Foreseeing from small pieces where a 2-RDM bound needs help: the valence electrons of CSe at 1.65 Å

CSe, with its nuclei 1.65 Å apart along z. We keep 10 electrons in 8 localized RHF/def2-TZVP orbitals, and freeze the other 30. Filled in the mean field: 1 = s(Se), 2 = σ(C–Se), 3 = sp(C), 4 = πx(C–Se), 5 = πy(C–Se). Empty: 6 = πx*(C–Se), 7 = πy*(C–Se), 8 = σ*(C–Se).

H = Σ h_pq E_pq + ½ Σ (pq|rs)(E_pq E_rs − δ_qr E_ps), where E_pq = a_p†a_q + b_p†b_q, and a and b annihilate up and down electrons. Our bounds are for this finite model, defined by these rounded integrals, with h_pq = h_qp, (pq|rs) = (qp|rs) = (rs|pq) and all others zero. Repulsion integrals under 15 were replaced by their mean field. All energies are in millihartree.
h11 = −3711, h22 = −4723, h33 = −3626, h44 = −3614, h55 = −3614, h66 = −3581, h77 = −3581, h88 = −3466, h12 = −220, h13 = 51, h18 = 304, h23 = −157, h28 = −187, h38 = −186, h46 = −201, h57 = −201
(11|11) = 523, (11|22) = 340, (11|33) = 206, (11|44) = 366, (11|55) = 366, (11|66) = 294, (11|77) = 294, (11|88) = 359, (22|22) = 685, (22|33) = 407, (22|44) = 432, (22|55) = 432, (22|66) = 461, (22|77) = 461, (22|88) = 536, (33|33) = 637, (33|44) = 310, (33|55) = 310, (33|66) = 481, (33|77) = 481, (33|88) = 393, (44|44) = 392, (44|55) = 356, (44|66) = 371, (44|77) = 346, (44|88) = 387, (55|55) = 392, (55|66) = 346, (55|77) = 371, (55|88) = 387, (66|66) = 483, (66|77) = 440, (66|88) = 425, (77|77) = 483, (77|88) = 425, (88|88) = 478
(14|14) = 52, (15|15) = 52, (16|16) = 30, (17|17) = 30, (18|18) = 44, (24|24) = 49, (25|25) = 49, (26|26) = 24, (27|27) = 24, (28|28) = 113, (34|34) = 17, (35|35) = 17, (36|36) = 73, (37|37) = 73, (38|38) = 28, (45|45) = 18, (46|46) = 95, (48|48) = 22, (57|57) = 95, (58|58) = 22, (67|67) = 21, (68|68) = 28, (78|78) = 28
(11|18) = 32, (11|28) = −64, (11|38) = 35, (11|46) = −85, (11|57) = −85, (22|12) = 15, (22|13) = −16, (22|18) = −77, (22|28) = 77, (22|38) = 39, (22|46) = 59, (22|57) = 59, (33|18) = −46, (33|28) = 110, (33|38) = −52, (33|46) = 133, (33|57) = 133, (44|12) = 16, (44|18) = −35, (44|38) = 27, (55|12) = 16, (55|18) = −35, (55|38) = 27, (66|18) = −43, (66|23) = 18, (66|28) = 86, (66|46) = 90, (66|57) = 78, (77|18) = −43, (77|23) = 18, (77|28) = 86, (77|46) = 78, (77|57) = 90, (88|18) = −44, (88|28) = 59, (88|38) = 24, (88|46) = 38, (88|57) = 38
(12|18) = −17, (12|28) = −18, (14|16) = −38, (14|24) = 22, (14|48) = −17, (15|17) = −38, (15|25) = 22, (15|58) = −17, (16|24) = −18, (17|25) = −18, (18|28) = −15, (18|46) = −18, (18|57) = −18, (23|28) = 19, (23|46) = 16, (23|57) = 16, (24|26) = 18, (24|36) = 28, (24|68) = 30, (25|27) = 18, (25|37) = 28, (25|78) = 30, (26|36) = 25, (26|48) = 15, (26|68) = 19, (27|37) = 25, (27|58) = 15, (27|78) = 19, (28|46) = 78, (28|57) = 78, (34|36) = 34, (35|37) = 34, (36|68) = 21, (37|78) = 21, (46|57) = 75

We want to raise a lower bound on the energy E of the lowest singlet. In a large molecule, trying every condition would be too slow. Can small pieces of it, as in the method of increments, tell us which to add? The variational 2-RDM (two-electron reduced density matrix) lower bound, or bootstrap, is a semidefinite program. Its unknowns are the one- and two-body moments (expectation values), and it minimizes ⟨H⟩ under conditions that the true state meets. The moments that it finds, the minimizer, need not be those of any state. They can be taken real, and averaged over spin rotations and the changes of orbitals' signs that leave H unchanged. We start with the sum rules ⟨N⟩ = 10, ⟨E_pq N⟩ = 10⟨E_pq⟩ and ⟨S²⟩ = 0, and with ⟨O†O⟩ ≥ 0 for every O that removes two electrons (the P condition), adds two (Q) or moves one (G). At each step we try several further conditions, and keep the cheapest that gains at least nine tenths as much as the best.

For orbital 1, say, α1 = a1†a1, β1 = b1†b1, α1′ = 1 − α1, n1 = E11, m1 = 2 − n1, and S1 is its spin. A configuration lists the number of electrons in each orbital. The upper bound comes from a truncated configuration-interaction (CI) trial state, here multireference CISD (up to two electrons moved from 22222000 or 22211110), at −22447.192. Its main configurations, with their weights rounded down, are 22222000 91.3%, 22211110 2.2%, 22202200 0.96%, 22220020 0.96%, 22022200 0.71%, 22022020 0.71%. We build several such states with the help of full CI, which is affordable here, and pick one with a small error. Full CI also guides the search, by showing how much is left to gain. Numbers are computed in floating point unless they are called proved. Proved bounds are rounded outwards. Unproved energies and gains can be off by 1 in their last digit, as we round them so that they add up. Working uses the printed numbers, an expectation value given without working uses the unrounded moments, and a 0 may be a small number rounded.

We group each empty orbital with the filled one with which it has the largest exchange integral (pq|pq), which gives {1}, {2,8}, {3}, {4,6} and {5,7}. A piece is a few of these groups, with the other orbitals frozen at their mean-field occupations. P, Q and G are exact for two electrons or two holes, so the error starts with pairs of groups. We compare them with the lowest singlet of each such piece that has two to four empty orbitals.
piece | filled orbitals | largest integral that excites both | gap
{2,4,6,8} | σ(C–Se) and πx(C–Se) | (28|46) = 78 | 0.731
{2,5,7,8} | σ(C–Se) and πy(C–Se) | (28|57) = 78 | 0.731
{4,5,6,7} | πx(C–Se) and πy(C–Se) | (46|57) = 75 | 1.499
If these errors simply added, the whole bound's would be 2.961.

Step 1. P, Q and G give −22463.841, which leaves a gap of 16.649. We show a few of the moments, rounded, in units of 10⁻³. We mostly pick ones that differ a lot from the trial state's, or that a test below depends on.
moment | meaning | trial state | minimizer
m3m4 | holes in sp(C) times holes in πx(C–Se) | 1 | 52
m3n6 | holes in sp(C) times electrons in πx*(C–Se) | 32 | 103
m3n7 | holes in sp(C) times electrons in πy*(C–Se) | 32 | 103
n6n7 | electrons in πx*(C–Se) times electrons in πy*(C–Se) | 30 | 102
E64² | a pair from πx(C–Se) to πx*(C–Se) | −190 | −271
E75² | a pair from πy(C–Se) to πy*(C–Se) | −190 | −271
E75E46 | electrons from πy(C–Se) to πy*(C–Se) and from πx*(C–Se) to πx(C–Se) | 79 | 103
Against the trial state, the minimizer changes the terms of H that move no electrons by +26.75. Among the others, it saves most on moving a pair from πx(C–Se) to πx*(C–Se) (−7.70), then a pair from πy(C–Se) to πy*(C–Se) (−7.70), then a pair from σ(C–Se) to σ*(C–Se) (−5.45).
With K = n6 + n7 + n8 electrons excited, ⟨K(K − 1)⟩/⟨K⟩ would be 1 for double excitations alone. It is 1.06 in the trial state and 2.16 in the minimizer, whose excitations come in larger bunches.

To find the numbered tests, we scan thousands of simple inequalities at the minimizer, and pick a few that it breaks, favouring short ones with a large estimated gain.

Erdahl's T2 condition is ⟨O†O + OO†⟩ ≥ 0 for any sum O of products of a creator followed by two annihilators. The three-body terms cancel.
(1) This tests the amplitude for moving two electrons from πy(C–Se) and πx*(C–Se) to πx(C–Se) and πy*(C–Se) with the T2 operators u = E46a3 and v = E57a3, writing (u,v) for ⟨u†v + vu†⟩.
(u,u) = ⟨m3 − ½ m3m4 − ½ m3n6 + ½ m4n6 − 2 S4·S6⟩ = 56 − ½(52) − ½(103) + ½(138) − 2(−18) = 83.5
(v,v) = ⟨m3 − ½ m3m5 − ½ m3n7 + ½ m5n7 − 2 S5·S7⟩ = 56 − ½(52) − ½(103) + ½(138) − 2(−18) = 83.5
(u,v) = ⟨E75E46⟩ = 103
For O = u − v, (O,O) = 83.5 + 83.5 − 2(103) = −39, which is impossible. The trial state gives 51.

T1 is like T2, but for products of three annihilators.
(2) This tests the amplitude for moving two electrons from πx(C–Se) and πy(C–Se) to πx*(C–Se) and πy*(C–Se) with the T1 operators u = b3a6a7, v = b3a4a7 and w = b3a4a5.
(u,u) = ⟨β3α6α7 + β3′α6′α7′⟩ = ⟨½ m3 − ¼ m3n6 − ¼ m3n7 + ¼ n6n7 − ⅓ S3·S6 − ⅓ S3·S7 + ⅓ S6·S7⟩ = ½(56) − ¼(103) − ¼(103) + ¼(102) − ⅓(1) − ⅓(1) + ⅓(4) ≈ 2.7
(v,v) = ⟨β3α4α7 + β3′α4′α7′⟩ = ⟨½ n7 + ¼ m3m4 − ¼ m3n7 − ¼ m4n7 − ⅓ S3·S4 − ⅓ S3·S7 + ⅓ S4·S7⟩ = ½(108) + ¼(52) − ¼(103) − ¼(60) − ⅓(−3) − ⅓(1) + ⅓(−7) ≈ 24.6
(w,w) = ⟨β3α4α5 + β3′α4′α5′⟩ = ⟨1 − ½ m3 − ½ m4 − ½ m5 + ¼ m3m4 + ¼ m3m5 + ¼ m4m5 − ⅓ S3·S4 − ⅓ S3·S5 + ⅓ S4·S5⟩ = 1000 − ½(56) − ½(81) − ½(81) + ¼(52) + ¼(52) + ¼(29) − ⅓(−3) − ⅓(−3) + ⅓(5) ≈ 928
(u,v) = ⟨−a6†a4β3′ + a6†a4α7⟩ = ⟨−⅓ E64m3 + ⅙ E64n7 + ⅙ E63E34 − ⅙ E74E67⟩ = −⅓(−5) + ⅙(−25) + ⅙(−8) − ⅙(25) = −8
(u,w) = ⟨a6†a7†a5a4⟩ = ⟨⅙ E64E75 − ⅙ E74E65⟩ = ⅙(−295) − ⅙(233) = −88
(v,w) = ⟨a7†a5 − a7†a5β3′ − a7†a5α4′⟩ = ⟨½ E75 − ⅓ E75m3 − ⅙ E75m4 + ⅙ E73E35 − ⅙ E74E45⟩ = ½(43) − ⅓(−5) − ⅙(−26) + ⅙(−8) − ⅙(−14) = 28.5
For O = 11u + 2v + w, (O,O) = 121(2.7) + 4(24.6) + 928 + 44(−8) + 22(−88) + 4(28.5) ≈ −821, which is impossible. The trial state gives 141.

Braces limit O to some orbitals. Doublet or quartet limits O to that spin. We can ask that a few orbitals have a positive reduced density matrix, with only the electron numbers and spins that the other orbitals can complete. Its higher moments are new unknowns, shared with any other condition on those orbitals.
A condition's cost is its number of Lagrange multipliers: one for an equation or inequality, and r(r + 1)/2 for each spin block with r rows, which makes 6304 for P, Q and G. Its gain is the rise in the bound when we add it and solve again. Its gain in its piece is defined in the same way, for the piece made of its own orbitals, with the conditions kept so far that lie there.
condition | cost | gain in its piece | gain
T1 on {2,4,6,8} | 220 | 0.506 | 0.021
T1 on {2,5,7,8} | 220 | 0.506 | 0.021
quartet T2 on {2,4,6,8} | 300 | 0.506 | 0.072
quartet T2 on {2,5,7,8} | 300 | 0.506 | 0.072
quartet T2 on {4,5,6,7} | 300 | 0.209 | 1.369
density matrix of {4,5,6,7} | 902 | 1.499 | 2.570
We keep the density matrix of {4,5,6,7}, and the gap falls to 14.079.

Step 2. The unit is now 10⁻⁴.
moment | meaning | trial state | minimizer
m3m4 | holes in sp(C) times holes in πx(C–Se) | 14 | 346
m3m5 | holes in sp(C) times holes in πy(C–Se) | 14 | 346
m3n6 | holes in sp(C) times electrons in πx*(C–Se) | 323 | 812
m3n7 | holes in sp(C) times electrons in πy*(C–Se) | 323 | 812
E64E75 | electrons from πx(C–Se) to πx*(C–Se) and from πy(C–Se) to πy*(C–Se) | −2955 | −3353
⟨K(K − 1)⟩/⟨K⟩ is 1.83, against 1.06 in the trial state.

The negative eigenvalues of the whole T1 matrix, over spin orbitals, add up to −2005 in those units, with most weight on products of the orbitals 367 (28%), 458 (8%), 248 (8%) and 258 (8%). Those of T2 add up to −10784, led by 4†37 (4%), 5†36 (4%), 4†36 (2%) and 5†37 (2%).

(3) This tests the amplitude for moving two electrons from πx(C–Se) and πy(C–Se) to πx*(C–Se) and πy*(C–Se) with the T1 operators u = a3a6a7 and v = a3a4a5.
(u,u) = ⟨α3α6α7 + α3′α6′α7′⟩ = ⟨½ m3 − ¼ m3n6 − ¼ m3n7 + ¼ n6n7 + ⅓ S3·S6 + ⅓ S3·S7 + ⅓ S6·S7⟩ = ½(500) − ¼(812) − ¼(812) + ¼(681) + ⅓(14) + ⅓(14) + ⅓(21) ≈ 31
(v,v) = ⟨α3α4α5 + α3′α4′α5′⟩ = ⟨1 − ½ m3 − ½ m4 − ½ m5 + ¼ m3m4 + ¼ m3m5 + ¼ m4m5 + ⅓ S3·S4 + ⅓ S3·S5 + ⅓ S4·S5⟩ = 10000 − ½(500) − ½(779) − ½(779) + ¼(346) + ¼(346) + ¼(348) + ⅓(−37) + ⅓(−37) + ⅓(20) = 9213
(u,v) = ⟨a6†a7†a5a4⟩ = ⟨⅙ E64E75 − ⅙ E74E65⟩ = ⅙(−3353) − ⅙(1889) ≈ −874
For O = 10u + v, (O,O) = 100(31) + 9213 + 20(−874) = −5167, which is impossible. The trial state gives 1974.

T2′ extends T2 by letting each of its two squares add its own single annihilators, on any of the same orbitals, to O.
condition | cost | gain in its piece | gain
T1 on {2,4,6,8} | 220 | 0.506 | 0.054
T1 on {2,5,7,8} | 220 | 0.506 | 0.054
quartet T2 on {4,5,6,7} | 300 | 0.000 | 0.000
T1 on {1,4,5,6,7} | 875 | 0.031 | 0.000
density matrix of {2,4,6,8} | 902 | 0.731 | 0.780
density matrix of {2,5,7,8} | 902 | 0.731 | 0.780
quartet T2 on {1,4,5,6,7} | 1275 | 0.001 | 0.000
T2′ on {4,5,6,7} | 2928 | 0.000 | 0.000
The last addition has cut the gain of quartet T2 on {4,5,6,7} from 1.369 to 0.000. We keep the density matrix of {2,4,6,8}, and the gap falls to 13.299.

Step 3.
moment | meaning | trial state | minimizer
n6 | electrons in πx*(C–Se) | 731 | 1022
n7 | electrons in πy*(C–Se) | 731 | 1016
m3m5 | holes in sp(C) times holes in πy(C–Se) | 14 | 349
E64² | a pair from πx(C–Se) to πx*(C–Se) | −1904 | −2372
E82² | a pair from σ(C–Se) to σ*(C–Se) | −989 | −1377
⟨K(K − 1)⟩/⟨K⟩ is 1.73, against 1.06 in the trial state.

From here on, if no candidate gains much, we also try T2′ on one or two pieces of three groups, which we pick by an estimate on the whole molecule.
condition | cost | gain in its piece | gain
T1 on {4,5,6,7} | 220 | 0.000 | 0.000
quartet T2 on {2,4,6,8} | 300 | 0.000 | 0.000
density matrix of {2,5,7,8} | 902 | 0.731 | 0.897
quartet T2 on {1,2,4,6,8} | 1275 | 0.176 | 0.054
quartet T2 on {2,3,4,6,8} | 1275 | 0.325 | 1.186
T2′ on {2,3,5,7,8} | 10455 | 2.143 | 1.860
T2′ on {3,4,5,6,7} | 10455 | 0.233 | 0.690
We keep T2′ on {2,3,5,7,8}, and the gap falls to 11.439.

Step 4.
moment | meaning | trial state | minimizer
n6 | electrons in πx*(C–Se) | 731 | 984
n7 | electrons in πy*(C–Se) | 731 | 1007
m3m4 | holes in sp(C) times holes in πx(C–Se) | 14 | 326
E64² | a pair from πx(C–Se) to πx*(C–Se) | −1904 | −2366
E75² | a pair from πy(C–Se) to πy*(C–Se) | −1904 | −2295
Against the trial state, the minimizer changes the terms of H that move no electrons by +24.18. Among the others, it saves most on moving a pair from πx(C–Se) to πx*(C–Se) (−4.39), then a pair from πy(C–Se) to πy*(C–Se) (−3.72), then two electrons from σ(C–Se) and πx(C–Se) to πx*(C–Se) and σ*(C–Se) (−3.13).
⟨K(K − 1)⟩/⟨K⟩ is 1.63, against 1.06 in the trial state.

The negative eigenvalues of T1 add up to −816, led by 367 (31%), 466 (8%), 366 (6%) and 577 (5%). Those of T2 add up to −5770, led by 4†37 (4%), 5†36 (4%), 3†36 (3%) and 4†36 (3%).

condition | cost | gain in its piece | gain
T1 on {2,4,6,8} | 220 | 0.000 | 0.000
T1 on {1,2,4,6,8} | 875 | 0.100 | 0.000
density matrix of {2,5,7,8} | 902 | 0.731 | 0.401
quartet T2 on {2,3,4,6,8} | 1275 | 0.325 | 1.074
T2′ on {2,3,4,6,8} | 10455 | 0.589 | 1.312
T2′ on {2,4,5,6,7,8} | 30201 | 2.473 | 1.039
We keep T2′ on {2,3,4,6,8}, and the gap falls to 10.127.

Step 5.
moment | meaning | trial state | minimizer
n6 | electrons in πx*(C–Se) | 731 | 968
n7 | electrons in πy*(C–Se) | 731 | 976
m3n7 | holes in sp(C) times electrons in πy*(C–Se) | 323 | 653
E64² | a pair from πx(C–Se) to πx*(C–Se) | −1904 | −2296
E74E65 | electrons from πx(C–Se) to πy*(C–Se) and from πy(C–Se) to πx*(C–Se) | 1596 | 1945
⟨K(K − 1)⟩/⟨K⟩ is 1.50, against 1.06 in the trial state.

condition | cost | gain in its piece | gain
T1 on {1,2,4,6,8} | 875 | 0.100 | 0.000
T1 on {1,2,5,7,8} | 875 | 0.673 | 0.000
T1 on {2,3,4,6,8} | 875 | 0.000 | 0.000
density matrix of {2,5,7,8} | 902 | 0.731 | 0.193
quartet T2 on {2,3,4,6,8} | 1275 | 0.000 | 0.000
T2′ on {2,4,6,8} | 2928 | 0.000 | 0.000
T2′ on {4,5,6,7} | 2928 | 0.000 | 0.000
quartet T2 on {2,4,5,6,7,8} | 4095 | 0.807 | 0.086
T2′ on {3,4,5,6,7} | 10455 | 0.233 | 0.259
T2′ on {2,4,5,6,7,8} | 30201 | 2.473 | 0.777
We keep T2′ on {2,4,5,6,7,8}, and the gap falls to 9.350.

At four of the five steps, a condition with the largest gain in its piece also gained most in the whole. These five additions cost 52915. Leaving out each addition in turn would lose 0.065, 0.011, 1.078, 1.050 and 0.777. For comparison, P, Q and G would leave 11.961 with all of T1 at a cost of 15792, or 3.991 with all of T2′ at a cost of 164856.

For the conditions that we kept, the Lagrange multipliers write H as a constant plus terms with nonnegative expectation values (a sum-of-squares certificate, too long to print). Rounding them and the trial state, checking in exact arithmetic and rounding the result outwards proves −22456.543 ≤ E ≤ −22447.192.
Evaluating the certificate in the trial state shows where the remaining gap is, rounded so as to add up: 0.419 in P, 1.780 in Q, 3.999 in G, 0.237 in the density matrix of {4,5,6,7}, 0.072 in the density matrix of {2,4,6,8}, 0.662 in T2′ on {2,3,5,7,8}, 0.633 in T2′ on {2,3,4,6,8} and 1.548 in T2′ on {2,4,5,6,7,8}. Full CI gives −22450.365, so 3.173 of the gap is the trial state's own error.